Ground-state bootstrap of a pair of quartic oscillators

On the whole of ℝ², with ħ = 1, H = 0.5p_x² + p_y² + V and
  V = (x⁴ + y⁴) + x²y².
Bound the ground energy E₀ on both sides.

Bounds, including derived ones, are rounded outwards (lower ones down, upper ones up). Widths and growth factors come from the printed numbers, and keep two significant digits.

Expanded, V = x⁴ + x²y² + y⁴. The ground state is invariant under y → −y and x → −x. The partial derivatives of V are
  V_x = 4x³ + 2xy²
  V_y = 2x²y + 4y³
Stationarity, ⟨[H, O]⟩ = 0, gives
  O = xp_x: ⟨p_x²⟩ = 4⟨x⁴⟩ + 2⟨x²y²⟩
  O = yp_y: ⟨p_y²⟩ = ⟨x²y²⟩ + 2⟨y⁴⟩
So E₀ = ⟨ε⟩, with ε = 3x⁴ + 3x²y² + 3y⁴.

Every state has ⟨O†O⟩ ≥ 0, and the ground state also has ⟨O†[H, O]⟩ ≥ 0, as O cannot lower its energy. For O = ∂_x + W, with a polynomial W, these are ⟨P⟩ ≥ 0 and ⟨N⟩ ≥ 0, where
  P = xV_x + W² − W_x, N = ½V_xx − 2WV_x + 0.5W_x² + W_y², and likewise in the other variables, with their own ⟨p²⟩ from above as the first term of P.

From below:
  O = ∂_x + 1.5x: P₁ = 4x⁴ + 2x²y² + 2.25x² − 1.5
  O = ∂_y + 1.1y: P₂ = x²y² + 2y⁴ + 1.21y² − 1.1
  ε − 0.5P₁ − P₂ = x⁴ + x²y² + y⁴ − 1.125x² − 1.21y² + 1.85
This equals 1.38 + vᵀGv, where the positive pivots of G's Gaussian elimination show that it is a sum of squares:
  v = (y², x², 1), G = [1, 0.5, −0.605; 0.5, 1, −0.5625; −0.605, −0.5625, 0.47], pivots ≈ 1.0, 0.75, 0.014
Hence E₀ ≥ 1.38.

From above:
  O = ∂_x + 2.5x: N₃ = −20x⁴ − 10x²y² + 6x² + y² + 3.125
  O = ∂_y + 2y: N₄ = −8x²y² − 16y⁴ + x² + 6y² + 4
  −ε − 0.2N₃ − 0.3N₄ = x⁴ + 1.4x²y² + 1.8y⁴ − 1.5x² − 2y² − 1.825
This equals −2.58 + vᵀGv:
  v = (y², x², 1), G = [1.8, 0.7, −1; 0.7, 1, −0.75; −1, −0.75, 0.755], pivots ≈ 1.8, 0.73, 0.020
Hence E₀ ≤ 2.58.

From below:
  O = ∂_x + 1.26x + 0.642x³ + 0.269xy²: P₅ = 0.412164x⁶ + 0.345396x⁴y² + 0.072361x²y⁴ + 5.61784x⁴ + 2.67788x²y² − 0.3384x² − 0.269y² − 1.26
  O = ∂_x + 1.27x + 0.654x³ + 0.225xy²: N₆ = −5.232x⁶ − 4.416x⁴y² − 0.9x²y⁴ − 8.235278x⁴ − 4.43605x²y² + 0.0253125y⁴ + 8.49174x² + 1.28575y² + 0.80645
  O = ∂_y + 0.945y + 0.248x²y + 0.416y³: P₇ = 0.061504x⁴y² + 0.206336x²y⁴ + 0.173056y⁶ + 1.46872x²y² + 2.78624y⁴ − 0.248x² − 0.354975y² − 0.945
  O = ∂_y + 0.939y + 0.286x²y + 0.412y³: N₈ = −1.144x⁴y² − 3.936x²y⁴ − 3.296y⁶ + 0.081796x⁴ − 2.885416x²y² − 5.984304y⁴ + 1.537108x² + 8.321208y² + 0.881721
  ε − 0.603P₅ − 0.0478N₆ − 1.21P₇ − 0.0638N₈ = 0.001554708x⁶ + 0.001378372x⁴y² + 0.000836557x²y⁴ + 0.00088704y⁶ + 0.0008701836x⁴ + 0.0042198908x²y² + 0.0092382577y⁴ + 0.0001625376x² − 0.0006251704y² + 1.8084278902
This equals 1.808 + 0.001554708x⁶ + Σ vᵀGv:
  v = (y², x², 1), G = [0.0092382577, 0.0021099454, −0.0003125852; 0.0021099454, 0.0008701836, 0.0000812688; −0.0003125852, 0.0000812688, 0.0004278902], pivots ≈ 0.0092, 3.9×10⁻⁴, 3.6×10⁻⁴
  v = (y³, x²y), G = [0.00088704, 0.0004182785; 0.0004182785, 0.001378372], pivots ≈ 8.9×10⁻⁴, 0.0012
Hence E₀ ≥ 1.808.

Give weight 1 to x and y and weight 2 to each momentum. Both conditions, for all O up to a total weight, and stationarity, for products of two such O, form a semidefinite program in the moments. Its least and greatest ⟨H⟩ bound E₀, and its duals are checked exactly. The width between the bounds is relative to the zero-point energy, E₀ − min V ≈ 1.82.

constraints | free moments | lower | upper | width | seconds
⟨V⟩ with position moments only | 5 | 0 | none | — | 0.03
weight 2, without ⟨O†[H, O]⟩ ≥ 0 | 5 | 1.39 | none | — | 0.03
weight 2 (8 operators) | 5 | 1.39 | 2.47 | 0.59 | 0.05
weight 3 (16 operators) | 10 | 1.8197 | 1.875 | 0.030 | 0.07
weight 4 (30 operators) | 16 | 1.823627 | 1.82441 | 4.3×10⁻⁴ | 0.1
weight 5 (50 operators) | 25 | 1.82364618 | 1.82364710 | 5.1×10⁻⁷ | 0.3
weight 6 (80 operators) | 35 | 1.82364621 | 1.82364623 | 1.1×10⁻⁸ | 0.8

Trial states give E₀ ≤ 1.8259 (Hartree product) and E₀ ≤ 1.82364622 (44 oscillator states a variable). The bootstrap's upper bound passes the first at weight 4.

With constraints left out at weight 4, each bound's distance from the opposite end of the best interval, [1.82364621, 1.82364622], grows by the factor in brackets:

restriction | lower | upper
no product of two momenta | 1.82349 (×8.1) | 1.82445 (×1.1)
⟨O†O⟩ only without momenta | 1.49 (×17000) | 1.914 (×120)
⟨O†[H, O]⟩ ≥ 0 only to weight 3, stationarity kept | 1.8197 (×210) | 1.875 (×67)
⟨O†O⟩ only to weight 3 | 1.8199 (×190) | 1.838 (×19)
no O of weight 4 acts on y | 1.8209 (×140) | 1.861 (×49)

The same constraints bound other means. The further columns are uncertified.

mean of | certified at weight 4 | a loose optimum at weight 2, without ⟨O†[H, O]⟩ ≥ 0 | Hartree product state
x² | [0.26605, 0.26663] | 0.3343 | 0.27
y² | [0.34474, 0.34557] | 0.45 | 0.34
x²y² | [0.08751, 0.08809] | 0.15 | 0.092
x⁴ | [0.19466, 0.19499] | 0.1117 | 0.19
p_x² | [0.95458, 0.95520] | 0.75 | 0.96

The loose optimum has ⟨x⁴⟩/⟨x²⟩² = 1.00, as if |x| took a single value, while the true ratio is in [2.738, 2.755]. The covariance of x² and y² is in [−0.0047, −0.0036], so they are anticorrelated. The variance of x is at least 0.266, so the dipole sum rule makes its polarizability at least 4 × 0.266² ≥ 0.283.